A waveguide of width 2 with three bulges

x | 0 | 6 | 7 | 13 | 19 | 20 | 21 | 24
ceiling | 2 | 3 | 2 | 2 | 3 | 2 | 3 | 2
floor | 0 | −1 | 0 | 0 | −1 | 0 | −1 | 0

Two hard walls run straight between these heights, and level beyond them. Bound the eigenvalues λₙ of −∇² below the continuum.

Bounds are rounded outwards (lower ones down, upper ones up), and all levels with the potential V are rounded down. Gaps and percentages come from the printed numbers.

The continuum's edge is π²/4 = 2.467401. A cross-section of width w costs at least V = π²/w², so the lowest level of −f″ + Vf is a lower bound. Trial states f(x) times the local transverse ground state instead see W = V + (π²(a² + ab + b²)/3 + (a − b)²/4)/w², where a and b are the floor's and ceiling's slopes. So every level of −f″ + Wf is an upper bound (Born–Huang).

x | w | a, b | Ww²
0 to 6 | 2 to 4 | −1/6, 1/6 | 109π²/108 + 1/36 = 9.989
6 to 7 | 4 to 2 | 1, −1 | 4π²/3 + 1 = 14.16
7 to 13 | 2 | 0, 0 | π² = 9.870
13 to 19 | 2 to 4 | −1/6, 1/6 | 109π²/108 + 1/36 = 9.989
19 to 20 | 4 to 2 | 1, −1 | 4π²/3 + 1 = 14.16
20 to 21 | 2 to 4 | −1, 1 | 4π²/3 + 1 = 14.16
21 to 24 | 4 to 2 | 1/3, −1/3 | 28π²/27 + 1/9 = 10.35

At the energy edge − κ², the solution that decays on the left starts with f′/f = κ. By Sturm, a level lies lower exactly if f has a node or ends with f′/f < −κ. In unit steps, integrate with each step's least V at κ = 1.4, and with its largest W at κ = 1. The integration carries unrounded values.

to x | w there | least V | f′/f | largest W | f′/f
1 | 7/3 | 1.813 | 1.166 | 2.497 | 1.013
2 | 8/3 | 1.388 | 0.970 | 1.835 | 0.704
3 | 3 | 1.097 | 0.807 | 1.405 | 0.372
4 | 10/3 | 0.888 | 0.667 | 1.110 | −0.025
5 | 11/3 | 0.734 | 0.542 | 0.899 | −0.756
6 | 4 | 0.617 | 0.425 | 0.743 | node
7 | 2 | 0.617 | 0.376 | 3.540 | –
8 | 2 | 2.467 | 1.305 | 2.467 | –
9 | 2 | 2.467 | 1.394 | 2.467 | –
10 | 2 | 2.467 | 1.400 | 2.467 | –
11 | 2 | 2.467 | 1.400 | 2.467 | –
12 | 2 | 2.467 | 1.400 | 2.467 | –
13 | 2 | 2.467 | 1.400 | 2.467 | –
14 | 7/3 | 1.813 | 1.166 | 2.497 | –
15 | 8/3 | 1.388 | 0.970 | 1.835 | –
16 | 3 | 1.097 | 0.807 | 1.405 | –
17 | 10/3 | 0.888 | 0.667 | 1.110 | –
18 | 11/3 | 0.734 | 0.542 | 0.899 | –
19 | 4 | 0.617 | 0.425 | 0.743 | –
20 | 2 | 0.617 | 0.376 | 3.540 | –
21 | 4 | 0.617 | 0.354 | 3.540 | –
22 | 10/3 | 0.617 | 0.342 | 0.931 | –
23 | 8/3 | 0.888 | 0.522 | 1.455 | –
24 | 2 | 1.388 | 0.860 | 2.587 | –

The first ends above −1.4 with no node, so no level is below 0.5074. The second has a node, so λ₁ ≤ 1.468. These and finer steps give these levels, where with V only the first is a bound:

step | levels with V | with W
1 | 0.7715, 0.9611, 1.147, 1.562, 1.575, 2.024, 2.192, 2.4358 | 1.320, 1.321, 1.937, 2.129, 2.143
1/4 | 0.9562, 1.043, 1.265, 1.690, 1.720, 2.227, 2.329 | 1.163, 1.167, 1.537, 1.884, 1.910
1/32 | 1.014, 1.073, 1.317, 1.736, 1.770, 2.299, 2.3751 | 1.119, 1.132, 1.453, 1.827, 1.854, 2.4305, 2.4543

Cutting off a lead 1.5 widths down with a Robin wall of coefficient κ leaves a tail that costs at least its threshold minus κ². So λₙ is at least the smaller of that and the cut region's n-th level, which finite elements bound by Lehmann–Goerisch. The same functions, with tails that decay at the rate κ, give upper bounds. Binding is the edge minus the upper bound.

n | κ | lower | upper | binding/edge | gap/binding
1 | 1.174 | 1.08828 | 1.08829 | 55.9% | 0.00073%
2 | 1.162 | 1.11481 | 1.11483 | 54.8% | 0.0015%
3 | 1.033 | 1.39973 | 1.39975 | 43.3% | 0.0019%
4 | 0.8179 | 1.79824 | 1.79825 | 27.1% | 0.0015%
5 | 0.8015 | 1.82480 | 1.82481 | 26.0% | 0.0016%
6 | 0.2954 | 2.38008 | 2.38009 | 3.54% | 0.011%
7 | 0.2059 | 2.42497 | 2.42499 | 1.72% | 0.047%

Neumann cuts at x = 0 and 24 leave level 8 at or above 2.594, so exactly seven levels lie below the edge. Of the binding energies of the first seven, in steps of 1/32, V gives 105%, 103%, 108%, 109%, 109%, 193% and 218%, and W gives 98%, 99%, 95%, 96%, 95%, 42% and 31%.